Inner projections for a two-electron quantum dot, with screened Coulomb repulsion

Two electrons in ℝ² have H = ½(p₁² + p₂² + r₁² + r₂²) + V in oscillator units, with V = 20/(0.25r + r³) at distance r. E is the lowest level with relative angular momentum 4 (a singlet) and an unexcited centre of mass.

Bounds are rounded outwards (lower ones down, upper ones up). Gaps come from the printed numbers.

Write the state as f(r) times the free r⁴ exp(−r²/4). On f, H = 6 + K + V, and means ⟨…⟩ have the weight r⁹ exp(−r²/2). Here Krᵏ = k rᵏ − k(k + 8) rᵏ⁻², so Kr = −9/r + r and Kr² = −20 + 2r². Its levels are 0, 2, 4, … ⟨Krᵏ⟩ = 0 and ⟨r⟩ = μ = (315/128)√(π/2) ≈ 3.084328 give ⟨r⁻¹⟩ = (1/9)μ, ⟨r²⟩ = 10, ⟨r³⟩ = 11μ, ⟨r⁴⟩ = 120, ⟨r⁵⟩ = 143μ, ⟨r⁶⟩ = 1680 and ⟨r⁷⟩ = 2145μ.

Schwarz's inequality gives V ≥ |g⟩⟨g|/⟨g²/V⟩ for any g. Choosing g = (K − ε)f makes this weaker repulsion solvable: it lifts as many of K's levels above ε as the quadratic form G = ⟨fg⟩ + ⟨g²/V⟩ has negative directions. Try f = 1 + (80/9)r, with Kf = −80/r + (80/9)r and 1/V = (0.25r + r³)/20:
⟨f²⟩ = ⟨1 + (160/9)r + (6400/81)r²⟩ = 1 + (160/9)μ + 64000/81 = 64081/81 + (160/9)μ
⟨f Kf⟩ = ⟨−80/r − 6400/9 + (80/9)r + (6400/81)r²⟩ = −(80/9)μ − 6400/9 + (80/9)μ + 64000/81 = 6400/81
⟨(0.25r + r³)f²⟩ = ⟨(1/4)r + (40/9)r² + (1681/81)r³ + (160/9)r⁴ + (6400/81)r⁵⟩ = (1/4)μ + 400/9 + (18491/81)μ + 6400/3 + (915200/81)μ = 19600/9 + (3734845/324)μ
⟨(0.25r + r³)f Kf⟩ = ⟨−20 − (1600/9)r − (700/9)r² − (56000/81)r³ + (80/9)r⁴ + (6400/81)r⁵⟩ = 2420/9 + (284800/81)μ
⟨(0.25r + r³)(Kf)²⟩ = ⟨1600/r + (54400/9)r − (113600/81)r³ + (6400/81)r⁵⟩ = (1600/9)μ + (54400/9)μ − (1249600/81)μ + (915200/81)μ = (169600/81)μ.
So G ≈ 401.915 − 1957.31ε + 1886.59ε², negative from 0.282 to 0.756. Hence E − 6 ≥ 0.755.

At ε = 0.759, one level must be lifted:
f = 1 − 1.9r + 0.067r²
g = 17.1/r − 2.099 − 0.4579r + 0.083147r²
⟨fg⟩ ≈ ⟨17.1/r − 34.589 + 4.6759r + 0.812524r² − 0.188659r³ + 0.00557085r⁴⟩ ≈ −11.9138
⟨g²/V⟩ ≈ ⟨3.65513/r − 0.897323 + 14.4798r − 3.52972r² − 0.564461r³ + 0.237343r⁴ − 0.00688252r⁵ − 0.0038073r⁶ + 0.000345671r⁷⟩ ≈ 11.9040.
G ≈ −0.0098 < 0, so E − 6 ≥ 0.759. Bazley's projection on 1, 2, 4, 8 and 16 of K's eigenfunctions gives 0.576, 0.720, 0.7558, 0.75946 and 0.7595974.

Building f from the first n of 1, r, r², …, with Rayleigh–Ritz in the same, encloses E − 6. Gaps are relative to V's shift of this level, about 0.760.
n | lower | upper | gap | time
2 | 0.7566 | 0.7602 | 0.47% | 8 ms
3 | 0.759523 | 0.759609 | 0.011% | 9 ms
4 | 0.759579 | 0.759609 | 0.0039% | 10 ms
6 | 0.7595917 | 0.7596000 | 0.0011% | 20 ms
8 | 0.75959796 | 0.75959861 | 8.6×10⁻⁵% | 30 ms
12 | 0.7595985442 | 0.7595985456 | 1.8×10⁻⁷% | 70 ms
So 6.7595985442 ≤ E ≤ 6.7595985456.